Testing the textbook uncertainty estimate for a Coulomb potential with a 1/r⁴ core in four dimensions

(a) A particle in four dimensions has H = −∇² + V with V = 4/r⁴ − 12/r (ħ²/2m = 1). E₀ is its lowest energy with angular momentum ℓ = 2. The kinetic energy here is at least 16/⟨r²⟩. Let C be the minimum over s > 0 of F = 16/s² + V(s). Prove or refute the claim E₀ ≥ C.
(b) As in (a), with V = 4/r⁴ − 20/r.
(c) As in (a), with V = 4/r⁴ − 36/r.

Bounds, including those on C, are rounded outwards (lower ones down, upper ones up). Gaps and percentages come from the rounded numbers as printed.

(a) Writing ψ = r²Yf(r), with Y a spherical harmonic, makes f a radial function in 8 dimensions, with ∇²f = f″ + 7f′/r and weight r⁷.

Jensen's inequality would settle it if V were convex in r², but −12/r is concave in it. Here F = −12/s + 16/s² + 4/s⁴, and
  s⁴(F + 35/16) = 35s⁴/16 − 12s³ + 16s² + 4 = s(s − 14/5)²(35s/16 + 1/4) + (1/4)(s − 4)² + s/25 ≥ 0
while F(3) = −4 + 16/9 + 4/81 = −176/81 < −2.1728. So C is at most that, and at least −35/16 = −2.1875.

Take f = φ = r^(3/2) e^(−2r), so that f′/φ = 3/(2r) − 2. Averaging over the normalized φ², ⟨rⁿ⁺¹⟩/⟨rⁿ⟩ = (n + 11)/4, so ⟨1/r⁴⟩ = 16/315, ⟨1/r²⟩ = 8/45 and ⟨1/r⟩ = 2/5. Then
  kinetic = ⟨4 − 6/r + 9/(4r²)⟩ = 4 − 12/5 + 2/5 = 2
  potential = ⟨−12/r + 4/r⁴⟩ = −24/5 + 64/315 = −1448/315
and E₀ ≤ 2 − 1448/315 = −818/315 < −2.5968. That is less than C, so the claim is false.

A valid lower bound. For real W(r), integrating ‖f′ + Wf‖² by parts gives H = A†A + U, with A = d/dr + W and U = V + div W − W², where div W = W′ + 7W/r (it is enough to treat f that vanish near r = 0). As A†A ≥ 0, E₀ ≥ inf U, and a number lies under U if the difference can be written with no negative term. With W = a, U = −a² + (7a − 12)/r + 4/r⁴, and inf U is largest near a = 1.53. For W = 3/2,
  div W = 21/(2r) and W² = 9/4
  U = −9/4 − 3/(2r) + 4/r⁴
  r⁴(U + 243/88) = 45r⁴/88 − 3r³/2 + 4 = (r − 11/5)²(45r²/88 + 3r/4 + 33/40) + 7/1000 ≥ 0
so E₀ ≥ −243/88 > −2.7614.

So −2.7614 ≤ E₀ ≤ −2.5968, a gap of 6.3% of the binding energy. Numerically (uncertified) E₀ ≈ −2.60197. On the same scale the lower bound misses it by 6.1%, and the upper by 0.20%. C ≈ −2.18015 lies above the numerical E₀ by 16% of that scale.

(b) Jensen's inequality would settle it if V were convex in r², but −20/r is concave in it. Here F = −20/s + 16/s² + 4/s⁴, and
  s⁴(F + 35/6) = 35s⁴/6 − 20s³ + 16s² + 4 = s(s − 9/5)²(35s/6 + 1) + (7/10)(s − 81/35)² + 439/1750 ≥ 0
while F(2) = −10 + 4 + 1/4 = −23/4 = −5.75. So C is at most that, and at least −35/6 > −5.84.

Take f = φ = r² e^(−3r), so that f′/φ = 2/r − 3. Averaging over the normalized φ², ⟨rⁿ⁺¹⟩/⟨rⁿ⟩ = (n + 12)/6, so ⟨1/r⁴⟩ = 9/55, ⟨1/r²⟩ = 18/55 and ⟨1/r⟩ = 6/11. Then
  kinetic = ⟨9 − 12/r + 4/r²⟩ = 9 − 72/11 + 72/55 = 207/55
  potential = ⟨−20/r + 4/r⁴⟩ = −120/11 + 36/55 = −564/55
and E₀ ≤ 207/55 − 564/55 = −357/55 < −6.49. That is less than C, so the claim is false.

A valid lower bound. With W = a, U = −a² + (7a − 20)/r + 4/r⁴, and inf U is largest near a = 2.25. For W = 7/3,
  div W = 49/(3r) and W² = 49/9
  U = −49/9 − 11/(3r) + 4/r⁴
  r⁴(U + 36/5) = 79r⁴/45 − 11r³/3 + 4 = r(r − 3/2)²(79r/45 + 8/5) + (17/20)(r − 36/17)² + 16/85 ≥ 0
so E₀ ≥ −36/5 = −7.2.

So −7.20 ≤ E₀ ≤ −6.49, a gap of 11% of the binding energy. Numerically (uncertified) E₀ ≈ −6.519. On the same scale the lower bound misses it by 10%, and the upper by 0.44%. C ≈ −5.795 lies above the numerical E₀ by 11% of that scale.

(c) Jensen's inequality would settle it if V were convex in r², but −36/r is concave in it. Here F = −36/s + 16/s² + 4/s⁴, and
  s⁴(F + 17) = 17s⁴ − 36s³ + 16s² + 4 = (s − 6/5)²(17s² + 24s/5 + 844/325) + (144/325)(s − 23/30)² ≥ 0
while F(5/4) = −144/5 + 256/25 + 1024/625 = −10576/625 < −16.92. So C is at most that, and at least −17.

Take f = φ = r⁴ e^(−6r), so that f′/φ = 4/r − 6. Averaging over the normalized φ², ⟨rⁿ⁺¹⟩/⟨rⁿ⟩ = (n + 16)/12, so ⟨1/r⁴⟩ = 288/455, ⟨1/r²⟩ = 24/35 and ⟨1/r⟩ = 4/5. Then
  kinetic = ⟨36 − 48/r + 16/r²⟩ = 36 − 192/5 + 384/35 = 60/7
  potential = ⟨−36/r + 4/r⁴⟩ = −144/5 + 1152/455 = −11952/455
and E₀ ≤ 60/7 − 11952/455 = −8052/455 < −17.69. That is less than C, so the claim is false.

A valid lower bound. With W = a, U = −a² + (7a − 36)/r + 4/r⁴, and inf U is largest near a = 3.27. For W = 3,
  div W = 21/r and W² = 9
  U = −9 − 15/r + 4/r⁴
  r⁴(U + 81/4) = 45r⁴/4 − 15r³ + 4 = (r − 1)²(45r²/4 + 15r/2 + 15/4) + 1/4 ≥ 0
so E₀ ≥ −81/4 = −20.25.

So −20.25 ≤ E₀ ≤ −17.69, a gap of 15% of the height above the bottom of the well (17.6). Numerically (uncertified) E₀ ≈ −17.796. On the same scale the lower bound misses it by 14%, and the upper by 0.60%. C ≈ −16.960 lies above the numerical E₀ by 4.8% of that scale.